A quantum dot of eleven unit cubes in three layers

Layer 1:
· · · ·
· · · ·
A · B ·

Layer 2:
· C · ·
D E · ·
F G H I

Layer 3:
· · · ·
· · · ·
· J K ·

Layers are stacked along z, with x to the right and y up the page. Bound the lowest eigenvalue λ of the continuum −∇² in the union of A to K, with ψ = 0 on its surface. Which shared faces matter most to the lower bound?

Bounds are rounded outwards (lower ones down, upper ones up). Gaps and losses come from the printed bounds.

Enlarging the dot lowers λ, so the enclosing 4×3×3 box gives λ ≥ π²(1/16 + 1/9 + 1/9) ≥ 2.810. The ball of the same volume 11, with a radius just under 1.3797, lies lower too (Faber–Krahn), so λ ≥ π²/1.3797² ≥ 5.184. Along a wall-to-wall chord of length ℓ, the kinetic energy is at least π²/ℓ² per unit probability. Summed over the axis-parallel chords through a point, 1/ℓ² is 1/16 + 1/9 + 1/4 = 61/144 in G; 1/16 + 1/4 + 1/4 = 9/16 in F; 1/16 + 1/9 + 1 = 169/144 in H; 1/9 + 1/4 + 1 = 49/36 in E and K; 1/4 + 1/4 + 1 = 3/2 in D and J; 1/16 + 1 + 1 = 33/16 in I; and no less in A, B and C. So λ ≥ 61π²/144 ≥ 4.180.

A plane section, which costs at least its own lowest level (certified separately), can replace two of the chords. Each cube then pays for its section and for the chord normal to it.

normal | sections and their lower bounds | a cheapest cube | λ ≥
x | CEGJ 9.35; ADF 9.58; BHK 10.96; I 19.73 | G: 9.35 + π²/16 | 9.96
y | ABFGHIJK 4.13; DE 12.33; C 19.73 | G: 4.13 + π²/9 | 5.22
z | CDEFGHI 4.47; JK 12.33; A, B 19.73 | H: 4.47 + π²/9 | 5.56

The inscribed 2×2×1 box DEFG gives λ ≤ 3π²/2 ≤ 14.81. A better trial state mixes the normalized ground states of four boxes, each extended by zero: u₁ on DEFG (2×2×1, level 14.81), u₂ on GHJK (2×1×2, level 14.81), u₃ on CEG (1×3×1, level 20.84) and u₄ on AF (1×1×2, level 22.21). Where they overlap, (∫uᵢuⱼ, ∫∇uᵢ·∇uⱼ) is (0.114, 0.283) for u₁u₂; (0.486, 6.54) for u₁u₃; (0.216, 1.61) for u₁u₄; (0.129, 0.779) for u₂u₃. These are rounded to the safe side, and ψ = 10u₁ + 10u₂ + u₃ + u₄ has ∫ψ² ≥ 241.42 and ∫|∇ψ|² ≤ 3240.23, so λ ≤ 13.43.

Hersch's method gives each shared face its own number p, and adds p∫ψ² over that face to the energy on one side and −p∫ψ² on the other, which changes nothing in total. Each cube then separates into intervals with these Robin coefficients at their ends (∞ at walls), and λ is at least the lowest cube's level. The table gives each interval's two coefficients and its ground state, with rounded constants and coordinates measured within the cube, and adds up the exact levels, each rounded down.

cube | x ends: ground state | y | z | level ≥
A | (∞, ∞): sin(πx) | (∞, ∞): sin(πy) | (∞, −2.9): sinh(2.88z) | 9.86 + 9.86 − 8.31 = 11.41
B | (∞, ∞): sin(πx) | (∞, ∞): sin(πy) | (∞, −2.9): sinh(2.88z) | 9.86 + 9.86 − 8.31 = 11.41
C | (∞, ∞): sin(πx) | (−2.9, ∞): sinh(2.88(1−y)) | (∞, ∞): sin(πz) | 9.86 − 8.31 + 9.86 = 11.41
D | (∞, −0.7): sin(0.921x) | (−0.8, ∞): sin(0.759(1−y)) | (∞, ∞): sin(πz) | 0.84 + 0.57 + 9.86 = 11.27
E | (0.7, ∞): sin(1.92(1−x)) | (−1.6, 2.9): sinh(1.56(1−y) + 0.60) | (∞, ∞): sin(πz) | 3.68 − 2.43 + 9.86 = 11.11
F | (∞, −0.5): sin(1.17x) | (∞, 0.8): sin(1.96y) | (2.9, ∞): sin(2.44(1−z)) | 1.35 + 3.83 + 5.96 = 11.14
G | (0.5, 1): cos(1.14x − 0.41) | (∞, 1.6): sin(2.20y) | (∞, 1.8): sin(2.25z) | 1.29 + 4.83 + 5.04 = 11.16
H | (−1, 2.9): sinh(0.788(1−x) + 0.28) | (∞, ∞): sin(πy) | (2.9, 0.5): sin(1.44z + 0.46) | −0.63 + 9.86 + 2.08 = 11.31
I | (−2.9, ∞): sinh(2.88(1−x)) | (∞, ∞): sin(πy) | (∞, ∞): sin(πz) | −8.31 + 9.86 + 9.86 = 11.41
J | (∞, 1): sin(2.03x) | (∞, ∞): sin(πy) | (−1.8, ∞): sinh(1.68(1−z)) | 4.11 + 9.86 − 2.82 = 11.15
K | (−1, ∞): (1−x) | (∞, ∞): sin(πy) | (−0.5, ∞): sin(1.17(1−z)) | 9.86 + 1.35 = 11.21

Hence λ ≥ 11.11, set by E, which beats the planes' 9.96. Subdividing tightens this. Each row below uses the optimal p on its grid for the lower bound, and Rayleigh–Ritz with piecewise triquadratic functions for the upper one. Graded parts grow as 1:3:5 from both ends.

parts per side | numbers p | functions | lower | upper | gap/upper | time
1 | 12 | 25 | 11.19 | 12.78 | 12% | 8 ms
2 equal | 180 | 411 | 11.64 | 12.56 | 7.3% | 30 ms
4 equal | 1776 | 4375 | 12.02 | 12.45 | 3.5% | 0.3 s
4 graded | 1776 | 4375 | 12.12 | 12.42 | 2.4% | 0.3 s
6 graded | 6372 | 16115 | 12.25 | 12.40 | 1.2% | 1.9 s

The undivided cubes give 11.19 with optimal p. Here one face at a time is held at p = 0, a plain Neumann cut, and the others are re-optimized.

face | size of its best p | λ ≥ | loss
G–J | 1.79 | 9.99 | 1.20
E–G | 1.56 | 10.12 | 1.07
A–F | 2.94 | 10.39 | 0.80
G–H | 1.07 | 10.85 | 0.34
B–H | 2.94 | 10.98 | 0.21
D–F | 0.87 | 11.00 | 0.19
F–G | 0.54 | 11.02 | 0.17
J–K | 0.99 | 11.07 | 0.12
H–I | 2.94 | 11.10 | 0.09
D–E | 0.66 | 11.10 | 0.09
C–E | 2.94 | 11.12 | 0.07
H–K | 0.52 | 11.16 | 0.03

The largest p, 2.94 at A–F (tied with three others), isn't the most needed: its two cubes hold 14% of the best trial state, and those of G–J hold 49%.